Raising a lower bound a few Pauli strings at a time: 6 electrons in 6 orbitals of the molecule C=CC=NC with its C2–C3–N–C5 dihedral at 180°

The molecule C₄H₇N (SMILES C=CC=NC, with its heavy atoms numbered from the left), with its C2–C3–N–C5 dihedral at 180°. Bond lengths in Å: C1–C2 1.33; C3–N 1.26; C2–H8 1.08. We keep 6 electrons in 6 localized RHF/6-31G orbitals, and freeze the other 32. Filled in the mean field: 1 = σ(C2–H8), 2 = π(C3–N), 3 = π(C1–C2). Empty: 4 = π*(C1–C2), 5 = π*(C3–N), 6 = σ*(C2–H8).

We keep only the states in which each of the orbital pairs (1, 6), (2, 5) and (3, 4) holds one up and one down electron. Each electron is then a qubit, which is 0 in the first orbital of its pair and 1 in the second. Qubits 1, 2 and 3 are the pairs' up electrons, and 4, 5 and 6 their down electrons. Leaving out states can only raise the energy, so a lower bound for these qubits is not one for the whole active space. In Pauli strings, with rounded coefficients in millihartree and without its constant or any very small terms, H is defined as the average of this sum and its image under the exchange of qubits 1 ↔ 4, 2 ↔ 5 and 3 ↔ 6:
23 X1 − 899 Z1 + 28 X2 − 391 Z2 − 8 X3 − 346 Z3 + 27 X1X2 − 7 X1Z2 − 45 X1X3 − 8 X1Z3 + 4 Z1X3 + 160 X1X4 + 15 X1Z4 + 13 Z1Z4 + 27 X1X5 − 8 X1Z5 − 2 Z1X5 − 76 X1X6 − 15 X1Z6 − 3 Z1X6 − 23 X2X3 − 3 X2Z3 + 4 Y2Y3 + 2 Z2X3 + 5 Z2Z3 + 153 X2X5 − 24 X2Z5 + 7 Z2Z5 − 6 X2X6 + 4 Z2X6 + 135 X3X6 + 2 X3Z6 + 6 Z3Z6

E₀ is the lowest eigenvalue of this H. Its energy is linear in the moments, the expectation values of Pauli strings. As H is real, we can take the state to be real, so that strings with an odd number of Y's have moment zero. We also average the state over the exchange, so that a string and its image have the same moment. Minimizing ⟨H⟩ over all values of the moments that meet a chosen set of necessary conditions is a semidefinite program, and gives a lower bound (the moment or sum-of-squares hierarchy, or bootstrap).

The conditions that we impose are:
- Box bounds: every moment is within ±1.
- The square O†O has ⟨O†O⟩ ≥ 0 for every real combination O of the operators in a chosen basis, so that their moment matrix ⟨A†B⟩ is positive semidefinite. The basis can hold 1 and any string on one or two qubits, times i if it has an odd number of Y's. Products follow from X² = Y² = Z² = 1, XY = iZ, YZ = iX and ZX = iY. A moment enters the program when it first appears in H or in a condition, so a larger basis can bring new unknowns. So we test a candidate on the known part of its matrix, leaving out the operators whose products with it are new moments.

This H is small enough to diagonalize, so we do that first. To make a trial state, we take the main kets of the exact lowest state, and optimize and round their amplitudes. This trial state, which we don't normalize, gives an upper bound. Its kets give the qubits in order, with Z = 1 on 0 and Z = −1 on 1.
ψ = 100|000000⟩ − 19|010010⟩ − 19|001001⟩ − 9|100100⟩ + 4|011011⟩ + 3|001100⟩ + 3|100001⟩ + 2|110110⟩ + 2|101101⟩
Its energy is U ≈ −1675.435, and its correlation energy, counted from its first ket, is 70. By the gap we mean U minus the lower bound, and by a gain or loss a rise or fall of the lower bound. We also use E₀ to judge our progress and decide when to stop.

We start with these operators in the basis:
Basis: 1
The bound is then −2479.

At each step we look for single operators or small groups that would rule out the current minimizer, and shortlist them, mainly by cheap estimates that use ψ. We try each candidate by solving again, and keep the one that raises the bound most per operator. Those that we show or work through are picked afterwards: the winner, and a sample that favours large gains and violations. Choices are made before rounding, and ties or very near ties are broken arbitrarily. Gains, losses and computed bounds follow from the rounded gaps, so a very small gain or loss shows as zero. Moments, matrix entries, weights and other diagnostics are each rounded from unrounded values, so they can disagree in the last digits, or show as zero when small. Numbers are computed in floating point unless they are called proved. Proved bounds are rounded outwards, and the windows between them come from the printed numbers, as do percentages. By the minimizer we mean the optimal moments, taken near their analytic centre if they aren't unique.

In tables, O combines the new operators, and perhaps some already in the basis, so that its square has a negative average at the minimizer.

Steps 1 to 3, showing only what we keep:
step | gap | add | O | ⟨O†O⟩ | in ψ | gain
1 | 804 | Z1, iY1X4 | Z1 + 0.7 iY1X4 − 0.7 | −0.82 | 0.35 | 146
2 | 658 | iY1X6 | iY1X6 − 0.8 Z1 − 0.8 iY1X4 | −1.1 | 2.0 | 87
3 | 571 | iY1X5 | iY1X4 + iY1X5 − iY1X6 | −3.0 | 3.0 | 69

The dual solution is a certificate: it writes ⟨H⟩ as the bound plus nonnegative terms, such as weighted squares. A term's slack is its value in ψ, so the slacks add up to the gap and show where the bound, or ψ, falls short. In a tight certificate, an operator's square can therefore have a large weight only if the operator nearly annihilates ψ. A certificate's split into squares isn't unique, so squares that we quote in different places can come from different splits.

Step 4. The gap is 502. We try 29 candidates, and show 7.
(a) The minimizer has ⟨X1⟩ = −1 (0.00 in ψ; coefficient 23 in ⟨H⟩, counting every term with this moment), ⟨X3⟩ = 1 (0.00 in ψ; coefficient −8 in ⟨H⟩) and ⟨X1X3⟩ = 0.77 (−0.02 in ψ; coefficient −45 in ⟨H⟩). For O = iY1 + 0.9 iY1X4 − 0.9 iY1X6,
⟨O†O⟩ = 2.62 + 1.8⟨X1⟩ − 1.8⟨X3⟩ − 1.62⟨X1X3⟩ = 2.62 − 1.80 − 1.80 − 1.25 = −2.23, against 2.6 in ψ.
Adding iY1 would constrain ⟨X2⟩, ⟨X1⟩ and ⟨X3⟩, whose box-bound terms have slack 28 + 23 + 8 = 59. It gains 35.
(b) The minimizer has ⟨X2X5⟩ = −1 (−0.37 in ψ; coefficient 153 in ⟨H⟩) and ⟨Z2⟩ = 1. For O = Z2 + 0.7 iY2X5 − 0.7,
⟨O†O⟩ = 1.98 + 1.4⟨X2X5⟩ − 1.4⟨Z2⟩ = 1.98 − 1.40 − 1.40 = −0.82, against 0.16 in ψ.
Adding Z2 and iY2X5 would bring in 4 new moments, and constrain ⟨X2X5⟩ and ⟨Z2⟩, whose box-bound terms have slack 97 + 27 = 124. They gain 124, though neither helps alone.
Gains from other candidates: iY1 and iY1Z2 → 100; iY1X2 → 10; iY1Z2 → 22; iY1X3 → 19; Y1Y4 → 18.
We keep Z2 and iY2X5. To see why Z2 and the constant go together, note that Z2|000000⟩ = |000000⟩. So this ket of ψ is annihilated by Z2 − 1. Its square averages to 0.14 in ψ, against 1.0 for Z2 alone. The new certificate has Z2 in the square of Z2 + 0.36 iY2X5 − 0.93, with weight 210, and its cross terms with Z2 supply all of the coefficient 153 of ⟨X2X5⟩ in ⟨H⟩.

Step 5. The gap is 378. We try 29 candidates, and show 13.
Terms with most slack, taking at most one from each block: 135(1 + ⟨X3X6⟩) has 85; the square of iY1X4 − 0.89 iY1X6 + 0.61 iY1X5 − 0.5 + … with weight 20 has 40; 28(1 + ⟨X2⟩) has 28.
(a) The minimizer has ⟨X2⟩ = −1 (0.00 in ψ; coefficient 28 in ⟨H⟩), ⟨Z1X5⟩ = 1 (0.00 in ψ; coefficient −2 in ⟨H⟩) and ⟨Z1⟩ = 0.99. For O = Z1 − X5 − 1,
⟨O†O⟩ = 3 − 2⟨Z1X5⟩ − 2⟨Z1⟩ + 2⟨X2⟩ = 3.00 − 2.00 − 1.98 − 2.00 = −2.98, against 1.0 in ψ.
Adding X5 would constrain ⟨X2⟩, ⟨X2Z5⟩ and ⟨Z1X5⟩, whose box-bound terms have slack 28 + 24 + 2 = 54. It gains 50.
(b) The minimizer has ⟨X1Z5⟩ = 1 (0.00 in ψ; coefficient −8 in ⟨H⟩), ⟨Z2X6⟩ = −1 (0.00 in ψ; coefficient 4 in ⟨H⟩) and ⟨X1X3⟩ = 0.77 (−0.02 in ψ; coefficient −45 in ⟨H⟩). For O = iY1Z2 − 0.9 iY1X4 + 0.9 iY1X6,
⟨O†O⟩ = 2.62 − 1.8⟨X1Z5⟩ + 1.8⟨Z2X6⟩ − 1.62⟨X1X3⟩ = 2.62 − 1.80 − 1.80 − 1.25 = −2.23, against 2.6 in ψ.
Adding iY1Z2 would constrain ⟨X2Z5⟩, ⟨X1Z5⟩, ⟨X1Z2⟩ and ⟨Z2X6⟩, whose box-bound terms have slack 24 + 8 + 7 + 4 = 43. It gains 22.
Gains from other candidates: X1 → 37; iY1 and iY1Z2 → 93; iY1, iY1Z2 and iY1X3 → 116; iY1 and iY1X3 → 67; X2 → 19; Z4 → 26; X6 → 8; X1Z2 → 21; X1Z4 → 14; iY2Z5 → 23; Z2X5 → 47.
We keep X5.

Step 6. The gap is 328. We try 29 candidates, and show 8.
(a) The minimizer has ⟨X1Z4⟩ = −1 (0.00 in ψ; coefficient 15 in ⟨H⟩) and ⟨Z1⟩ = 0.99. For O = Z1 − X1Z4 − 1.4,
⟨O†O⟩ = 3.96 − 2.8⟨Z1⟩ + 2.8⟨X1Z4⟩ = 3.96 − 2.77 − 2.80 = −1.61, against 1.2 in ψ.
Adding X1Z4 would bring in 4 new moments, and constrain ⟨X1Z4⟩, whose box-bound term has slack 15. It gains 15.
(b) The minimizer has ⟨X1⟩ = −1 (0.00 in ψ; coefficient 23 in ⟨H⟩), ⟨X1Z2⟩ = 1 (0.00 in ψ; coefficient −7 in ⟨H⟩) and ⟨Z2⟩ = 0.92. For O = X1 − Z2 + 1,
⟨O†O⟩ = 3 − 2⟨X1Z2⟩ + 2⟨X1⟩ − 2⟨Z2⟩ = 3.00 − 2.00 − 2.00 − 1.84 = −2.84, against 1.1 in ψ.
Adding X1 would constrain ⟨X1⟩, ⟨X1Z4⟩, ⟨X1Z2⟩ and ⟨Z1X6⟩, whose box-bound terms have slack 23 + 15 + 7 + 3 = 48. It gains 41.
Gains from other candidates: iY1 → 32; iY1, iY1Z5 and iY1Z6 → 85; X4 → 20; Z5 → 15; Z1Z4 → 26; Z2Z5 → 17.
We keep X1. The new certificate has X1 in the square of Z1 + 0.86 iY1X4 − 0.62 X1 − 1.32 + …, with weight 14, and its cross terms with X1 supply all of the coefficient 23 of ⟨X1⟩ in ⟨H⟩.

Step 7. The gap is 287.0. We try 30 candidates, and show 13.
(a) The minimizer has ⟨X3X6⟩ = −1 (−0.37 in ψ; coefficient 135 in ⟨H⟩) and ⟨Z3⟩ = 1. For O = X3X6 + 0.7 iY3X6 + 0.7,
⟨O†O⟩ = 1.98 − 1.4⟨Z3⟩ + 1.4⟨X3X6⟩ = 1.98 − 1.40 − 1.40 = −0.82, against 0.17 in ψ.
Adding X3X6 and iY3X6 would bring in 8 new moments, and constrain ⟨X3X6⟩ and ⟨Z3⟩, whose box-bound terms have slack 85 + 25 = 110. They gain 109.6, though neither helps alone.
(b) The minimizer has ⟨Z1Z4⟩ = −1 (1.00 in ψ) and ⟨Z1⟩ = 1.00. For O = Z1 − Z1Z4 − 1,
⟨O†O⟩ = 3 − 4⟨Z1⟩ + 2⟨Z1Z4⟩ = 3.00 − 4.00 − 2.00 = −3.00, against 1.1 in ψ.
Adding Z1Z4 would bring in 4 new moments, and constrain ⟨Z1Z4⟩, whose box-bound term has slack 26. It gains 28.0.
Gains from other candidates: X3 → 18.9; X4 → 16.4; Z4 → 33.5; iY1Z2 → 15.4; iY1X3 → 23.7; Z1X3 → 8.0; iY1Z4 → 12.9; X1Z5 → 7.4; X1Z6 → 17.7; iZ1Y6 → 12.1; Z2Z5 → 14.0.
We keep X3X6 and iY3X6. Note that X3X6|000000⟩ = −iY3X6|000000⟩. So this ket of ψ is annihilated by X3X6 + iY3X6. Its square averages to 0.14 in ψ, against 1.0 for X3X6 alone. The new certificate has X3X6 in the square of X3X6 + 0.93 iY3X6 + 0.36, with weight 186, and its cross terms with X3X6 supply all of the coefficient 135 of ⟨X3X6⟩ in ⟨H⟩.

Step 8. The gap is 177.4. We try 29 candidates, and show 11.
(a) The minimizer has ⟨Z1Z4⟩ = −1 (1.00 in ψ) and ⟨Z1⟩ = 1.00. For O = Z1 + Z4 − 1,
⟨O†O⟩ = 3 + 2⟨Z1Z4⟩ − 4⟨Z1⟩ = 3.00 − 2.00 − 4.00 = −3.00, against 1.1 in ψ.
Adding Z4 would bring in the new moments ⟨Z1X2⟩, ⟨Y1Y4⟩ and ⟨Z1Z5⟩, and constrain ⟨Z1Z4⟩, whose box-bound term has slack 26. It gains 33.5.
(b) The minimizer has ⟨X3⟩ = 1 (0.00 in ψ; coefficient −8 in ⟨H⟩), ⟨Z2X6⟩ = −1 (0.00 in ψ; coefficient 4 in ⟨H⟩) and ⟨Z2⟩ = 0.93. For O = Z2 − Z2X6 − 1,
⟨O†O⟩ = 3 − 2⟨X3⟩ − 2⟨Z2⟩ + 2⟨Z2X6⟩ = 3.00 − 2.00 − 1.86 − 2.00 = −2.86, against 1.1 in ψ.
Adding Z2X6 would bring in 4 new moments, and constrain ⟨X3⟩, ⟨Z2X6⟩ and ⟨Z2X3⟩, whose box-bound terms have slack 8 + 4 + 2 = 14. It gains 8.9.
Gains from other candidates: iY1 → 14.1; X3 → 22.0; X4 → 16.4; Z5 → 19.4; X6 → 16.5; Z1Z4 → 28.0; Z1Z4 and Z1X6 → 43.5; iY1Z6 → 24.3; Z2Z3 → 9.3.
We keep Z4. Note that Z4|000000⟩ = |000000⟩. So this ket of ψ is annihilated by Z4 − 1. Its square averages to 0.036 in ψ, against 1.0 for Z4 alone. The new certificate has Z4 in the square of Z4 + 0.28 Z1 + 0.19 X1 − 1.26 + …, with weight 23, and its cross terms with Z4 supply 8.7 of the coefficient 15 of ⟨X1Z4⟩ in ⟨H⟩.

Step 9. The gap is 143.9. We try 30 candidates, and show 10.
Terms with most slack: the square of iY1X4 − 0.89 iY1X6 + 0.68 Z1 + 0.63 iY1X5 + … with weight 20 has 40; 15(1 − ⟨X1Z6⟩) has 15.
(a) The minimizer has ⟨X1Z3⟩ = 1 (0.00 in ψ; coefficient −8 in ⟨H⟩), ⟨X2Z3⟩ = 1 (0.00 in ψ; coefficient −3 in ⟨H⟩) and ⟨X1X2⟩ = −0.37. For O = iY1Z6 − 0.8 iY1X4 − 0.8 iY1X5,
⟨O†O⟩ = 2.28 − 1.6⟨X1Z3⟩ − 1.6⟨X2Z3⟩ + 1.28⟨X1X2⟩ = 2.28 − 1.60 − 1.60 − 0.47 = −1.39, against 2.3 in ψ.
Adding iY1Z6 would bring in the new moments ⟨Z1Z6⟩, ⟨Y1X3Y6⟩ and ⟨Y1Y2X5Z6⟩, and constrain ⟨X1Z6⟩, ⟨X1Z3⟩ and ⟨X2Z3⟩, whose box-bound terms have slack 15 + 8 + 3 = 26. It gains 24.8.
(b) The minimizer has ⟨X1X3⟩ = 0.77 (−0.02 in ψ; coefficient −45 in ⟨H⟩) and ⟨Z1Z4⟩ = 0.98. For O = iY1X4 − 0.8 iX1Y4 − 0.6 iY1X6,
⟨O†O⟩ = 2 − 1.6⟨Z1Z4⟩ − 1.2⟨X1X3⟩ = 2.00 − 1.57 − 0.92 = −0.49, against 0.42 in ψ.
Adding iX1Y4 would bring in the new moments ⟨X1Y2Y4X5⟩ and ⟨X1Y3Y4X6⟩. It gains 17.8.
Gains from other candidates: X3 → 18.4; X3, Z5 and Z6 → 69.0; Z3, X4 and X6 → 59.9; Z5 → 19.5; X6 → 17.0; Z3X4 → 13.8; iX3Y6 → 12.0; Y3Y6 → 10.3.
We keep iY1Z6.

Step 10. The gap is 119.1. We try 29 candidates, and show 6.
The off-diagonal moments that lower the minimizer's energy most, relative to ψ, are ⟨X1X3⟩ = 0.65 (−0.02 in ψ; coefficient −45 in ⟨H⟩), ⟨X2⟩ = −0.62 (0.00 in ψ; coefficient 28 in ⟨H⟩), ⟨X2X3⟩ = 0.45 (0.00 in ψ; coefficient −23 in ⟨H⟩) and ⟨X1X2⟩ = −0.38 (0.00 in ψ; coefficient 27 in ⟨H⟩).
add | O | ⟨O†O⟩ | in ψ | gain
iY1, iY1X3 | iY1 + 0.9 X1 − 0.9 iY1X3 − 0.7 iY1X6 | −4.7 | 0.88 | 31.7
X3 | Z1 + X3 − 1 | −3.0 | 1.0 | 17.7
Z5 | Z2 + Z5 − 1 | −2.7 | 1.3 | 19.3
Z2Z3 | Z2 − Z2Z3 − 1 | −2.7 | 1.0 | 9.3
Z2Z5 | Z2 − Z2Z5 − 1 | −2.7 | 1.3 | 14.4
Z2X6 | Z2 − Z2X6 − 1 | −2.8 | 1.1 | 8.9
We keep Z5. Note that Z5|000000⟩ = Z4|000000⟩. So this ket of ψ is annihilated by Z5 − Z4. Its square averages to 0.17 in ψ, against 1.0 for Z5 alone. The new certificate has Z5 in the square of Z4 − 0.93 Z5 + 0.38 X1 + 0.8 + …, with weight 11, and its cross terms with Z5 supply all of the coefficient −8 of ⟨X1Z5⟩ in ⟨H⟩.

Step 11. The gap is 99.8. We try 29 candidates, and show 8.
Terms with most slack: the square of iY1X4 − 0.88 iY1X6 + 0.63 Z1 + 0.63 iY1X5 + … with weight 20 has 41; 6.0(1 + ⟨Z3Z6⟩) has 12.
(a) The minimizer has ⟨X3⟩ = 1 (0.00 in ψ; coefficient −8 in ⟨H⟩), ⟨Z1X3⟩ = −1 (0.00 in ψ; coefficient 4 in ⟨H⟩) and ⟨Z1⟩ = 0.99. For O = Z1 + X3 − 1,
⟨O†O⟩ = 3 + 2⟨Z1X3⟩ − 2⟨Z1⟩ − 2⟨X3⟩ = 3.00 − 2.00 − 1.98 − 2.00 = −2.98, against 1.0 in ψ.
Adding X3 would constrain ⟨X3⟩, ⟨X2X6⟩, ⟨Z1X3⟩, ⟨Z2X6⟩ and 2 more, whose box-bound terms have slack 8 + 6 + 4 + 4 + 4 = 26. It gains 21.7.
(b) For O = Z4 + X6 − 1,
⟨O†O⟩ = 3 + 2⟨Z1X3⟩ − 2⟨Z1⟩ − 2⟨X3⟩ = 3.00 − 2.00 − 1.98 − 2.00 = −2.98, against 1.0 in ψ.
Adding X6 would bring in the new moment ⟨Y1Y6⟩, and constrain ⟨X3⟩, ⟨Z1X3⟩, ⟨Z2X6⟩ and ⟨Z2X3⟩, whose box-bound terms have slack 8 + 4 + 4 + 2 = 18. It gains 17.7.
Gains from other candidates: iY1 → 11.1; Z3 → 12.8; iY1X3 → 17.2; X3X5 → 6.5; X5X6 → 7.2; Z5X6 → 6.5.
We keep X3.

Step 12. The gap is 78.1. We try 29 candidates, and show 8.
(a) The minimizer has ⟨X1Z3⟩ = 0.86 (0.00 in ψ; coefficient −8 in ⟨H⟩) and ⟨Z1Z4⟩ = 0.98. For O = iY1X4 − 0.8 iX1Y4 − 0.7 iY1Z6,
⟨O†O⟩ = 2.13 − 1.6⟨Z1Z4⟩ − 1.4⟨X1Z3⟩ = 2.13 − 1.57 − 1.20 = −0.64, against 0.54 in ψ.
Adding iX1Y4 would bring in the new moments ⟨X1Y2Y4X5⟩ and ⟨X1Y3Y4X6⟩. It gains 17.6.
(b) The minimizer has ⟨Z2Z3⟩ = −1 (0.86 in ψ), ⟨Z2⟩ = 0.92 and ⟨Z3⟩ = 0.93. For O = Z5 + Z6 − 1,
⟨O†O⟩ = 3 + 2⟨Z2Z3⟩ − 2⟨Z2⟩ − 2⟨Z3⟩ = 3.00 − 2.00 − 1.84 − 1.86 = −2.70, against 1.0 in ψ.
Adding Z6 would bring in 4 new moments. It gains 15.9.
Gains from other candidates: Z3 → 16.0; Z6, X5X6 and Z5Z6 → 26.8; Z1Z3 and Z1Z6 → 18.6; Y1Y4 → 17.5; iX3Y6 → 12.4; Y5Y6 → 2.4.
We keep iX1Y4. Note that iX1Y4|000000⟩ = iY1X4|000000⟩. So this ket of ψ is annihilated by iX1Y4 − iY1X4. Its square averages to 0.007 in ψ, against 1.0 for iX1Y4 alone. The new certificate has iX1Y4 in the square of iY1X4 + 0.97 Z1 − 0.73 iX1Y4 − 1.86 + …, with weight 47.

Step 13. The gap is 60.5. We try 29 candidates, and show 8.
Terms with most slack: the square of Z1 + 0.95 Z4 + 0.91 iY1X4 − 1.96 + … with weight 26 has 23; 6.0(1 + ⟨Z3Z6⟩) has 12.
(a) The minimizer has ⟨Z3Z6⟩ = −1 (1.00 in ψ) and ⟨Z3⟩ = 0.93. For O = X3X6 + iX3Y6 + iY3X6,
⟨O†O⟩ = 3 − 4⟨Z3⟩ + 2⟨Z3Z6⟩ = 3.00 − 3.72 − 2.00 = −2.72, against 1.3 in ψ.
Adding iX3Y6 would bring in the new moments ⟨Y1X3X5Y6⟩ and ⟨X2Y3Y5X6⟩, and constrain ⟨Z3Z6⟩, whose box-bound term has slack 12. It gains 12.3.
(b) The minimizer has ⟨X2X3⟩ = 1.00 (0.00 in ψ; coefficient −23 in ⟨H⟩), ⟨X2X6⟩ = 0.97 (0.00 in ψ; coefficient −6 in ⟨H⟩) and ⟨X3X6⟩ = −0.36. For O = X2X6 − 0.8 X3X6 − 0.8,
⟨O†O⟩ = 2.28 − 1.6⟨X2X3⟩ − 1.6⟨X2X6⟩ + 1.28⟨X3X6⟩ = 2.28 − 1.60 − 1.55 − 0.46 = −1.33, against 1.8 in ψ.
Adding X2X6 would bring in 7 new moments. It gains 18.8.
Gains from other candidates: Z3 → 11.6; Z3 and iX2Y3 → 36.7; Y1Y5 → 10.1; iY2X3 → 18.4; Y2Y3 and Z2Z3 → 25.6; iY2X6 → 11.0.
We keep X2X6.

Step 14. The gap is 41.7. We try 29 candidates, and show 6.
Terms with most slack: 6.0(1 + ⟨Z3Z6⟩) has 12; 5.0(1 + ⟨Z2Z3⟩) has 9; the square of Z1 + 0.62 iY1X4 + 0.57 Z4 − 1.31 + … with weight 101 has 7.
Off the diagonal, the energy is lowered most by ⟨X2⟩ = −0.21 (0.00 in ψ; coefficient 28 in ⟨H⟩), ⟨X1X3⟩ = 0.09 (−0.02 in ψ; coefficient −45 in ⟨H⟩) and ⟨X2X5⟩ = −0.396 (−0.368 in ψ; coefficient 153 in ⟨H⟩).
add | O | ⟨O†O⟩ | in ψ | gain
Z3 | Z2 + Z3 − 1 | −2.7 | 1.0 | 14.3
Z6 | Z5 + Z6 − 1 | −2.7 | 1.0 | 14.1
Z6, Z5Z6 | Z5 + Z6 − Z5Z6 − 1 | −7.4 | 0.02 | 14.1
Z2Z3 | Z2 − Z2Z3 − 1 | −2.7 | 1.0 | 10.1
Z3Z4 | Z4 − 0.7 Z3Z4 − 0.7 | −0.65 | 0.20 | 4.6
iX3Y6 | X3X6 + iX3Y6 + iY3X6 | −2.7 | 1.3 | 13.2
We keep Z3. The new certificate has Z3 in the square of Z3 + 0.39 iX1Y4 − 0.38 X3X6 − 1.24 + …, with weight 36.

Step 15. The gap is 27.41. We try 29 candidates, and show 8.
Terms with most slack: 6.0(1 + ⟨Z3Z6⟩) has 12; the square of Z1 + 0.76 iY1X4 − 0.51 iX1Y4 − 1.32 + … with weight 164 has 5.
Off the diagonal, the energy is lowered most by ⟨X2X5⟩ = −0.397 (−0.368 in ψ; coefficient 153 in ⟨H⟩), ⟨X1X6⟩ = 0.11 (0.06 in ψ; coefficient −76 in ⟨H⟩), ⟨Y2Y3⟩ = −1 (0.00 in ψ; coefficient 4 in ⟨H⟩) and ⟨X2⟩ = −0.13 (0.00 in ψ; coefficient 28 in ⟨H⟩).
add | O | ⟨O†O⟩ | in ψ | gain
Z6 | Z3 + Z6 − 1 | −2.7 | 1.3 | 12.32
iY1Z3 | X1 + iY1Z3 + iY1Z6 | −2.6 | 1.3 | 10.54
iX2Y3 | Z2 − 0.7 iX2Y3 − 0.7 | −0.70 | 0.68 | 4.08
iX2Y5 | Z2 − Z5 − iX2Y5 + iY2X5 | −1.4 | 0 | 2.80
Z3Z4, Z3Z6, Z4Z6 | Z3Z4 − Z3Z6 + Z4Z6 − 1 | −7.2 | 0.68 | 12.14
iX3Y6 | X3X6 + iX3Y6 + iY3X6 | −2.7 | 1.3 | 11.99
Y3Y6 | X3X6 + iY3X6 − Y3Y6 | −2.7 | 1.3 | 11.99
Z3Z6 | Z3 − Z3Z6 − 1 | −2.7 | 1.3 | 12.10
We keep Z6.

Steps 16 to 24, showing only what we keep:
step | gap | add | O | ⟨O†O⟩ | in ψ | gain
16 | 15.09 | iY2X3 | Z3 − 0.7 Z6 − 0.7 iY2X3 | −0.81 | 0.58 | 4.21
17 | 10.88 | iY1X3 | Z1 − 0.2 iY1X3 + 0.2 iY1X4 − 0.2 iY1X6 − 1 | −0.018 | 0.035 | 2.47
18 | 8.41 | Y2Y5 | Z2 + iY2X5 − 0.9 Y2Y5 − 0.9 | −0.76 | 0.13 | 2.68
19 | 5.73 | iY1X2 | Z1 + 0.2 iY1X4 + 0.1 iY1X2 − 0.1 iY1X6 − 1 | −0.013 | 0.013 | 2.04
20 | 3.69 | Z2X5 | X5 − Z2X5 + 0.6 iY2X3 − 0.6 X2X6 | −0.49 | 0.62 | 0.85
21 | 2.836 | Y1Y6 | iY1X6 − 0.9 Y1Y6 − 0.8 Z1 + 0.4 iY1X3 + 0.7 | −0.065 | 0.026 | 0.716
22 | 2.120 | iY1Z2 | iY1X6 − 0.9 Y1Y6 + 0.36 iY1X3 + 0.24 iY1Z2 + 0.2 X1 − 0.05 iY1X5 | −0.0063 | 0.017 | 0.315
23 | 1.805 | Y1Y5 | Z1 + iY1X5 − 0.9 Y1Y5 + 0.4 iY1X2 + 0.2 iY1X4 − 1 | −0.060 | 0.0064 | 0.258
24 | 1.547 | Y1Y4 | iY1X4 − Y1Y4 + iY1X5 − 0.9 Y1Y5 + 0.4 iY1X2 + 0.2 | −0.027 | 0.0064 | 0.168

With 27 operators added, the bound is −1676.814 and the gap is 1.379. We stop here, because little is left to gain in this way.

Putting every allowed operator into the basis would leave a gap of 1.111.

To see which of the first 18 choices still matter, we take each out of the final basis in turn:
operators | gain when added | loss if removed now
Z1, iY1X4 | 146 | 145.6
iY1X6 | 87 | 4.32
iY1X5 | 69 | 1.327
Z2, iY2X5 | 124 | 14.87
X5 | 50 | 1.574
X1 | 41 | 38.5
X3X6, iY3X6 | 109.6 | 2.01
Z4 | 33.5 | 0.058
iY1Z6 | 24.8 | 0.699
Z5 | 19.3 | 14.00
X3 | 21.7 | 8.85
iX1Y4 | 17.6 | 0.014
X2X6 | 18.8 | 0.027
Z3 | 14.3 | 12.10
Z6 | 12.32 | 12.05
iY2X3 | 4.21 | 0.116
iY1X3 | 2.47 | 2.40
Y2Y5 | 2.68 | 2.05

A cheaper search takes the candidate with the highest score per operator at each step, without trying the others. Let −v be the lowest eigenvalue that the candidate's block would have at the minimizer, and s the average in ψ of that eigenvector's square. From the same start, each score picks up to 13 operators, and stops sooner if it finds no candidate that fits. These are its picks, and the gap after each:
By the violation v: X1, X2 and X3 → 734; X4 → 615; Z5 → 558; Z6 → 524; X5 → 509; Z2 → 492; Z3 → 480; Z4 → 460; Z1 → 430; iX2Y3 → 410; iY3X6 → 303.
By the relative violation v/(v + s): Z2 and iY2X5 → 679; Z2X5 → 632; Z3 → 622; X3X6 → 513; X6 → 500; X1 → 464; X1Z6 → 412; Z4 → 394; Z3X6 → 391; Z1Z4 → 360; Z1X6 → 329; Z6 → 316.
By their product v²/(v + s): Z2, Z2Z3 and Z2X4 → 748; Z2X6 → 736; Z2X3 → 642; iY2 → 569; Z2Z5 → 524; Z2Z6 → 507; iY2Z4 → 500; iZ1Y2 → 474; iY2X6 → 462; iX1Y2 → 417; iY3 → 337.
The search above left 99.8 after 13 operators.

The sum-of-squares certificate for the conditions that we chose, rounded to rational numbers and verified in exact arithmetic, proves E₀ ≥ −1676.814. These are some of its main squares:
weight | operator | slack
308 | Z1 + 0.26 iY1X4 − 0.22 Y1Y4 − 1.05 + … | 0.35
120 | iY1X5 − 0.93 Y1Y5 + 0.37 iY1X2 − 0.07 iY1X6 + … | 0.34
117 | iY1X6 − 0.93 Y1Y6 + 0.36 iY1X3 − 0.05 Z6 + … | 0.23
115 | iY1X4 − 0.99 Y1Y4 + 0.11 Z4 + 0.17 + … | 0.10
63 | Z2 + 0.51 iY2X5 − 0.13 Y2Y5 − 1.05 + … | 0.18
33 | Z3 − 0.85 Z4 − 0.3 X3X6 − 0.19 Z5 + … | 0.09

With the trial state, we have proved −1676.814 ≤ E₀ ≤ −1675.434, a window of 1.380, or 2.0% of ψ's correlation energy. Our earlier diagonalization gave E₀ ≈ −1676.546, so the lower bound is off by 0.268 and the upper by 1.112.